Bose–Hubbard model on the cross-linked ladder at filling 1/3

Each site of the infinite cross-linked ladder (two legs, with both diagonals in every square) holds any number of bosons, n = b†b. A site has 2 leg bonds, 1 rung bond and 2 diagonal bonds.
H = −Σ_leg K_ij − ½ Σ_rung K_ij − ½ Σ_diagonal K_ij + Σ u_i, with K_ij = b_i†b_j + h.c. and u = (5/2)n(n − 1).
Bound e, the lowest energy per site at mean density ⟨n⟩ = 1/3.

Bounds and percentage ranges are rounded outwards (lower ends down, upper ends up). Gaps and other percentages come from the printed numbers.

Anderson's bound writes H as a sum of overlapping cluster Hamiltonians h, each at least its lowest level. A chemical potential handles the density: replacing u by v = u + 3.5n shifts e by 7/6. Each h conserves N = Σ n, so small N can be diagonalized (levels at or near the minimum are rounded down, to certified floors). For the tail of large N, h is bounded by a sum of one-site floors, since ±K_ij ≤ n_i + n_j.
A leg bond has h = −K₁₂ + (2/7)(v₁ + v₂). On |1, 1⟩, |2, 0⟩ (symmetrized) it is [2, −2; −2, 24/7]. For N = 0…2 the lowest levels are 0, −0.0001, 0.591. For whole n the floor is (5/7)n² − (5/7)n ≥ 0 on each end, so h ≥ 0 for all N.
A rung bond has 1/2 times the h of a leg bond.
A diagonal bond has 1/2 times the h of a leg bond.
So e ≥ −7/6 − 0.0001 + 1/2 × (−0.0001) − 0.0001 ≥ −1.167.

For the star of bonds around a site, let h be 0.56u + 1.44n at the centre, plus the mean of 0.25u + 0.84n − K over its 2 leg neighbours, plus 0.06u + 0.21n − 0.25K for its rung neighbour, plus the mean of 0.13u + 0.42n − 0.5K over its 2 diagonal neighbours. For N = 0…7 the lowest levels are 0, −0.106, −0.1071, −0.035, 0.104, 0.313, 0.6, 0.964. For whole n the floor is 1.4n² − 1.71n ≥ 0.3n − 0.61 on the centre, 0.3125n² − 0.3925n ≥ 0.3n − 0.38 on each of 2 tips, 0.15n² − 0.19n ≥ 0.3n − 0.38 on one tip and 0.1625n² − 0.2025n ≥ 0.3n − 0.355 on each of 2 tips, so h ≥ 0.3N − 2.46, which is at least −0.06 from N = 8 on. The stars add up to H with u replaced by u + 2.91n, so e ≥ −0.97 − 0.1071 ≥ −1.078.

Trial states bound e from above. The best Gutzwiller product of one-site states that was found has probabilities P(0), P(1), … ≈ 0.687, 0.293, 0.020, <0.001, … with |⟨b⟩| = 0.56. From its unrounded amplitudes, on-site energy 0.105 and hopping −1.101 give e ≤ −0.996. Products of clusters of 2 sites, holding 1/2 of the leg bonds, give −1.000. Matrix-product states of bond dimension 2, 4, 8 and 12 give −1.021, −1.028, −1.029 and −1.029.

In the table, a cluster's bonds first have equal weights within a class, each with its share of its ends. Then each u, n and bond gets its own weight. The chemical potential is optimized for every entry. Sectors up to the listed N (lower for a row's smaller clusters) are certified one by one, on symmetric states, which hold the lowest level by Perron–Frobenius. A double star is a bond and every bond that touches it. A star's rim is the bonds among its tips. 'With all neighbours' adds every adjacent site, and all bonds among them. A 4-clique is four mutually bonded sites, and also counts as two triangles on one bond. An asterisk means that the tail's floor is reached, so a higher N could do better. Gaps from the reweighted bounds to −1.029 are relative to T = 1.11, the size of the hopping energy in the matrix-product state.
clusters | sites | N ≤ | states in the largest sector | e ≥ (equal) | e ≥ (reweighted) | gap | seconds
bonds | 2, 2, 2 | 24 | 13 | −1.167 | −1.167 | 12% | 0.2
triangles | 3 | 4 | 15 | −1.167 | −1.167 | 12% | 0.04
4-cliques | 4 | 5 | 14 | −1.097 | −1.097 | 6.1% | 0.03
two triangles on one bond | 4, 4, 4 | 5 | 34 | −1.099 | −1.097 | 6.1% | 0.2
stars | 6 | 7 | 308 | −1.078 | −1.078 | 4.4% | 0.3
stars with their rims | 6 | 7 | 208 | −1.079 | −1.077 | 4.3% | 0.1
double stars | 8, 6, 8 | 11 | 15912 | −1.064 | −1.055 | 2.3% | 6
triangles with all neighbours | 8 | 11 | 7956 | −1.056 | −1.054 | 2.3% | 1
bonds with all neighbours | 8, 6 | 11 | 7956 | −1.065 | −1.054 | 2.3% | 2
sections 5 sites long | 10 | 13 | 124586 | −1.049 | −1.047* | 1.6% | 28

For the sections 5 sites long, leaving the weights of n, of u or of the bonds unoptimized gives −1.049, −1.048 or −1.049. With all weights free, also making equivalent sites agree on every P(n) up to n = 4 adds nothing visible. Thus −1.047 ≤ e ≤ −1.029, and the Gutzwiller bound is too high by 2.9% to 4.6% of T.

With the hopping scaled by s, using reweighted triangles with all neighbours:
s | e ≥ | Gutzwiller e ≤ | its largest |⟨b⟩|
1/4 | −0.241 | −0.215 | 0.52
1/2 | −0.502 | −0.461 | 0.54
3/4 | −0.775 | −0.724 | 0.55
5/4 | −1.336 | −1.273 | 0.57
3/2 | −1.620 | −1.554 | 0.57
2 | −2.194 | −2.123 | 0.57
As e is concave in s, the true hopping energy at s = 1 is at least (−2.194 + 1.029)/1 = −1.165 and at most (−1.029 + 0.502)/0.5 = −1.054.